Magnetization curves of an Ising model on the star lattice, with J₁, J₂, J₃, J₄ and J₆

The infinite star lattice has sites (0,−5), (−5,0), (5,0), (3,1), (1,3), (0,5), repeated with periods (4,4) and (−4,8), with metric R² = x² + xy + y². Each site has a spin σ = ±1, and H = Σ J σᵢσⱼ, counting each pair once, with couplings labelled by symmetry class.

class | R² | example | pairs per site
1 | 3 | (5,0) to (3,1) | 1
2 | 4 | (3,1) to (1,3) | 1/2
3 | 13 | (5,0) to (1,3) | 2
4 | 25 | (5,0) to (0,5) | 1
6 | 28 | (5,0) to (−1,4) | 1

Bound the least energy per site E₀ at each magnetization M from 0 to 1, for (J₁, J₂, J₃, J₄, J₆) = (12, 3, −4, 3, 1), (4, −1, 2, 1, 1), (20, −17, 10, 9, 5), (12, 10, 3, 1, 1) and (3, 2, 1, 3, 1).

With spatial averages M = ⟨σ⟩ and C = ⟨σᵢσⱼ⟩, the energy per site is E = J₁C₁ + (1/2)J₂C₂ + 2J₃C₃ + J₄C₄ + J₆C₆. An inequality that holds in every state of a small cluster can be averaged over all the cluster's symmetry images. That makes it a linear constraint on these moments in any configuration, periodic or not. Below, a, b, c, … are the values on a cluster's sites, in order, and brackets give the classes of their pairs. Coexisting domains of two structures attain the chord between their points (M, E). Kanamori's method proves a chord to be E₀ by writing E minus the chord as a sum of nonnegative terms.

For (12, 3, −4, 3, 1), E = 12C₁ + (3/2)C₂ − 8C₃ + 3C₄ + C₆. A search of periodic cells suggests these structures, with moments (M, C₁, C₂, C₃, C₄, C₆):
I: σ = −1 only at (3,−4), (−1,−3), (4,−1), (5,0), (−4,1), (1,3), (−3,4), (7,5), (0,7), with periods (12,0), (0,12) (18-site cell); (0, −1/3, −1, 1/3, −1, 1/3); E = −65/6
II: σ = −1 only where 3x + y ≡ 1, 7 mod 8 (12-site cell); (1/3, −1/3, −1/3, 1/3, −1/3, 1/3); E = −47/6
III: σ = −1 only where 5x + y ≡ 1, 4, 17 mod 24 (12-site cell); (1/2, 0, 0, 1/2, 0, 0); E = −4
IV: σ = +1 everywhere; (1, 1, 1, 1, 1, 1); E = 19/2

On the pair a (5,0), b (0,5) [in class 4], L₁ = ⟨(1−a)(1−b)⟩ = 1 − 2M + C₄ ≥ 0.
On (3,1), (1,3) [in class 2], L₂ = ⟨(1−a)(1−b)⟩ = 1 − 2M + C₂ ≥ 0.
On the triangle a (4,−1), b (5,0), c (1,3) [ab in class 1; ac, bc in 3], ⟨(a+b−c)²⟩ = 3 + 2C₁ − 4C₃ ≥ 1, as the sum is odd, so L₃ = 1 + C₁ − 2C₃ ≥ 0.
On (4,−1), (5,0), (3,1) [all pairs in class 1], (a+b+c)² ≥ 1 gives L₄ = 1 + 3C₁ ≥ 0.
On the rectangle a (4,−1), b (5,0), c (−1,4), d (0,5) [ab, cd in 1; ac, bd in 4; ad, bc in 6], ⟨(a+b+c+d−1)²⟩ = 5 − 8M + 4C₁ + 4C₄ + 4C₆ ≥ 1, so L₅ = 1 − 2M + C₁ + C₄ + C₆ ≥ 0.
Chord I–II is exact, as E − (9M − 65/6) = 2L₁ + (3/2)L₂ + 4L₃ + (7/3)L₄ + L₅ ≥ 0.
On (5,0), (3,1) [in class 1], L₆ = ⟨(1−a)(1−b)⟩ = 1 − 2M + C₁ ≥ 0.
Chord II–III is exact, as E − (23M − 31/2) = 2L₁ + (3/2)L₂ + 4L₃ + L₅ + 7L₆ ≥ 0.
On (5,0), (−1,4) [in class 6], L₇ = ⟨(1−a)(1−b)⟩ = 1 − 2M + C₆ ≥ 0.
Chord III–IV is exact, as E − (27M − 35/2) = 3L₁ + (3/2)L₂ + 4L₃ + 8L₆ + L₇ ≥ 0.

So in a field, with energy E − hM, M = 0 for 0 < h < 9, M = 1/3 for 9 < h < 23, M = 1/2 for 23 < h < 27 and M = 1 for h > 27. A linear program at fixed M also bounds E₀, starting from the range that the one-site moment leaves each term alone (Fréchet's inequalities). The table gives its bound at the M of I, II and III as larger clusters are admitted, and the worst gap there, relative to the 65/6 by which I beats a random arrangement with the same M, which has E = 0.

M | 0 | 1/3 | 1/2 | gap
each term alone (Fréchet) | −51/2 | −83/6 | −8 | 135%
plus L on ≤ 3 sites | −73/6 | −17/2 | −4 | 12%
plus L on ≤ 4 sites | −65/6 | −47/6 | −4 | 0

For (4, −1, 2, 1, 1), E = 4C₁ − (1/2)C₂ + 4C₃ + C₄ + C₆. The candidates are:
V: σ = +1 only where 8x + y ≡ 1, 4, 8, 11, 20, 23, 25, 28 mod 36 (18-site cell); (−1/9, −1/3, 1, −1/3, −1/3, 1/3); E = −19/6
VI: σ = −1 only where 8x + y ≡ 1, 4, 5, 7, 13, 20, 23, 35 mod 36 (18-site cell); (1/9, −1/3, 1, −1/3, −1/9, 1/9); E = −19/6
VII: σ = −1 only where x ≡ 0 mod 2 (6-site cell); (1/3, −1/3, 1, −1/3, −1/3, 1); E = −5/2
VIII: σ = −1 only at (9,−25), (17,0), (19,0), (3,1), (1,3), (−25,9), (0,17), (0,19), with periods (4,4), (36,−36) (36-site cell); (5/9, 1/9, 1, 1/9, 1/9, 1/3); E = 5/6
IX: σ = −1 only at (1,−16), (8,−9), (−1,−8), (−7,0), (−5,0), (−16,1), (3,1), (1,3), (9,4), (−9,8), with periods (12,12), (−12,24) (54-site cell); (17/27, 7/27, 1, 7/27, 7/27, 7/27); E = 113/54
IV: M = 1, E = 19/2

On the sites of L₃, (a+b+c)² ≥ 1 gives L₈ = 1 + C₁ + 2C₃ ≥ 0.
On a (4,−1), b (5,0), c (3,1), d (−1,4), e (0,5) [ab, ac, bc, de in 1; cd, ce in 3; ad, be in 4; ae, bd in 6], ⟨(a+b+c+d+e)²⟩ = 5 + 8C₁ + 4C₃ + 4C₄ + 4C₆ ≥ 1, so L₉ = 1 + 2C₁ + C₃ + C₄ + C₆ ≥ 0.
Chord V–VI is exact, as E + 19/6 = (1/6)L₄ + (3/2)L₈ + L₉ + (1/2)(1 − C₂) ≥ 0.
On the sites of L₉, ⟨(a+b+2c+d+e−1)²⟩ = 9 − 12M + 12C₁ + 8C₃ + 4C₄ + 4C₆ ≥ 1, so L₁₀ = 2 − 3M + 3C₁ + 2C₃ + C₄ + C₆ ≥ 0.
Chord VI–VII is exact, as E − (3M − 7/2) = L₈ + L₁₀ + (1/2)(1 − C₂) ≥ 0.
On (5,0), (1,3) [in class 3], L₁₁ = ⟨(1−a)(1−b)⟩ = 1 − 2M + C₃ ≥ 0.
On the sites of L₉, ⟨(a+b+c+d+e−2)²⟩ = 9 − 20M + 8C₁ + 4C₃ + 4C₄ + 4C₆ ≥ 1, so L₁₂ = 2 − 5M + 2C₁ + C₃ + C₄ + C₆ ≥ 0.
Chord VII–VIII is exact, as E − (15M − 15/2) = 2L₆ + 3L₁₁ + L₁₂ + (1/2)(1 − C₂) ≥ 0.
Chord VIII–IX is not proved: E − (17M − 87/10) = (2/5)L₁ + (14/5)L₆ + (2/5)L₇ + (17/5)L₁₁ + (3/5)L₁₂ + (1/2)(1 − C₂) ≥ 0 falls 4/45 short, at moments (3/5, 1/5, 1, 1/5, 1/5, 1/5) for which no structure was found.
Chord IX–IV is exact, as E − (20M − 21/2) = L₁ + 4L₆ + L₇ + 4L₁₁ + (1/2)(1 − C₂) ≥ 0.
So M = 1/9 for 0 < h < 3, M = 1/3 for 3 < h < 15 and M = 1 for h > 20. This leaves out the structures next to an unproved chord.

For (20, −17, 10, 9, 5), E = 20C₁ − (17/2)C₂ + 20C₃ + 9C₄ + 5C₆. The candidates are:
V: M = −1/9, E = −139/6
X: σ = −1 only at (9,−25), (5,−24), (7,−24), (1,−9), (17,0), (19,0), (−21,1), (3,1), (15,1), (−23,3), (1,3), (0,5), (0,7), (−25,9), (0,17), (0,19), with periods (4,4), (36,−36) (36-site cell); (1/9, −1/3, 1, −1/3, −1/3, 1/3); E = −139/6
VII: M = 1/3, E = −119/6
VIII: M = 5/9, E = −25/18
IX: M = 17/27, E = 11/2
IV: M = 1, E = 91/2

On (5,0), (3,1), (0,5) [ab in 1; bc in 3; ac in 4], (a+b+c)² ≥ 1 gives L₁₃ = 1 + C₁ + C₃ + C₄ ≥ 0.
Chord V–X is exact, as E + 139/6 = (1/6)L₄ + (11/2)L₈ + 5L₉ + 4L₁₃ + (17/2)(1 − C₂) ≥ 0.
On (5,0), (3,1), (1,3) [ab in 1; bc in 2; ac in 3], (a−b+c)² ≥ 1 gives L₁₄ = 1 − C₁ − C₂ + C₃ ≥ 0.
Chord X–VII is exact, as E − (15M − 149/6) = (7/3)L₈ + 5L₁₀ + 4L₁₃ + (4/3)L₁₄ + (43/6)(1 − C₂) ≥ 0.
Chord VII–VIII is exact, as E − (83M − 95/2) = 4L₁ + 10L₆ + 15L₁₁ + 5L₁₂ + (17/2)(1 − C₂) ≥ 0.
Chord VIII–IX is not proved: E − (93M − 107/2) = 6L₁ + 14L₆ + 2L₇ + 17L₁₁ + 3L₁₂ + (17/2)(1 − C₂) ≥ 0 falls 4/9 short, at moments (3/5, 1/5, 1, 1/5, 1/5, 1/5) for which no structure was found.
Chord IX–IV is exact, as E − (108M − 125/2) = 9L₁ + 20L₆ + 5L₇ + 20L₁₁ + (17/2)(1 − C₂) ≥ 0.
So M = 1/9 for 0 < h < 15, M = 1/3 for 15 < h < 83 and M = 1 for h > 108. This leaves out the structures next to an unproved chord.

For (12, 10, 3, 1, 1), E = 12C₁ + 5C₂ + 6C₃ + C₄ + C₆. The candidates are:
XI: σ = −1 only where x + 2y ≡ 1, 2 mod 6 (6-site cell); (0, −1/3, −1, 1/3, 1/3, −1); E = −23/3
XII: σ = −1 only at (1,−4), (4,−3), (−3,−1), (5,0), (−4,3), (1,3), (0,5), (7,5), with periods (12,0), (0,12) (18-site cell); (1/9, −1/3, −7/9, 1/9, 1/9, 1/9); E = −7
XIII: σ = −1 only where 5x + y ≡ 4, 8, 11, 19, 23 mod 24 (12-site cell); (1/6, −1/3, −2/3, 1/6, 0, 0); E = −19/3
XIV: σ = −1 only where x + y ≡ 1 mod 4 (6-site cell); (1/3, −1/3, −1/3, 1/3, 1/3, −1/3); E = −11/3
XV: σ = −1 only at (−1,−3), (4,−3), (7,0), (−4,3), (1,3), (1,8), with periods (8,8), (−8,16) (24-site cell); (1/2, 0, 0, 0, 1, 0); E = 1
XVI: σ = −1 only where x + 2y ≡ 4 mod 6 (6-site cell); (2/3, 1/3, 1/3, 1/3, 1/3, 1/3); E = 25/3
IV: M = 1, E = 25

On the sites of L₁₄, (a+b+c)² ≥ 1 gives L₁₅ = 1 + C₁ + C₂ + C₃ ≥ 0.
On a (4,−1), b (5,0), c (3,1), d (1,3), e (−1,4), f (0,5) [ab, ac, bc, de, df, ef in 1; cd in 2; ad, bd, ce, cf in 3; ae, bf in 4; af, be in 6], ⟨(a+b+2c+2d+e+f−1)²⟩ = 13 − 16M + 20C₁ + 8C₂ + 16C₃ + 4C₄ + 4C₆ ≥ 1, so L₁₆ = 3 − 4M + 5C₁ + 2C₂ + 4C₃ + C₄ + C₆ ≥ 0.
Chord XI–XII is exact, as E − (6M − 23/3) = L₂ + (5/3)L₄ + 2L₁₅ + L₁₆ ≥ 0.
On a (4,−1), b (5,0), c (3,1), d (1,3) [ab, ac, bc in 1; cd in 2; ad, bd in 3], ⟨(a+b+c+d−1)²⟩ = 5 − 8M + 6C₁ + 2C₂ + 4C₃ ≥ 1, so L₁₇ = 2 − 4M + 3C₁ + C₂ + 2C₃ ≥ 0.
Chord XII–XIII is exact, as E − (12M − 25/3) = 2L₂ + (4/3)L₄ + L₁₆ + L₁₇ ≥ 0.
On the sites of L₁₆, ⟨(a+b+c+d+e+f−1)²⟩ = 7 − 12M + 12C₁ + 2C₂ + 8C₃ + 4C₄ + 4C₆ ≥ 1, so L₁₈ = 3 − 6M + 6C₁ + C₂ + 4C₃ + 2C₄ + 2C₆ ≥ 0.
Chord XIII–XIV is exact, as E − (16M − 9) = (5/2)L₂ + L₄ + 2L₁₇ + (1/2)L₁₈ ≥ 0.
On the sites of L₁₆, ⟨(a+b+c+d+e+f−3)²⟩ = 15 − 36M + 12C₁ + 2C₂ + 8C₃ + 4C₄ + 4C₆ ≥ 1, so L₁₉ = 7 − 18M + 6C₁ + C₂ + 4C₃ + 2C₄ + 2C₆ ≥ 0.
Chord XIV–XV is exact, as E − (28M − 13) = (5/2)L₂ + 3L₆ + 2L₁₇ + (1/2)L₁₉ ≥ 0.
Chord XV–XVI is exact, as E − (44M − 21) = (9/2)L₂ + 9L₆ + 4L₁₁ + (1/2)L₁₉ ≥ 0.
Chord XVI–IV is exact, as E − (50M − 25) = L₁ + 5L₂ + 12L₆ + L₇ + 6L₁₁ ≥ 0.
So M = 0 for 0 < h < 6, M = 1/9 for 6 < h < 12, M = 1/6 for 12 < h < 16, M = 1/3 for 16 < h < 28, M = 1/2 for 28 < h < 44, M = 2/3 for 44 < h < 50 and M = 1 for h > 50. At M = 0 the linear program's bound, with Fréchet's inequalities always kept, drops from −23/3 to −43/5 without L₄ and −25/3 without L₁₅. No other single L matters there.

For (3, 2, 1, 3, 1), E = 3C₁ + C₂ + 2C₃ + 3C₄ + C₆. The candidates are:
XVII: σ = −1 only where x − y ≡ 1 mod 3 (6-site cell); (0, 1, −1, −1, −1, −1); E = −4
II: M = 1/3, E = −4/3
XVI: M = 2/3, E = 10/3
IV: M = 1, E = 10

Chord XVII–II is exact, as E − (8M − 4) = 2L₁ + (1/2)L₂ + (1/2)L₁₈ ≥ 0.
Chord II–XVI is exact, as E − (14M − 6) = 2L₁ + (1/2)L₂ + (1/2)L₁₉ ≥ 0.
Chord XVI–IV is exact, as E − (20M − 10) = 3L₁ + L₂ + 3L₆ + L₇ + 2L₁₁ ≥ 0.
So M = 0 for 0 < h < 8, M = 1/3 for 8 < h < 14, M = 2/3 for 14 < h < 20 and M = 1 for h > 20.

The searches whose results were kept took 0.08 s, with candidate clusters and inequalities already listed.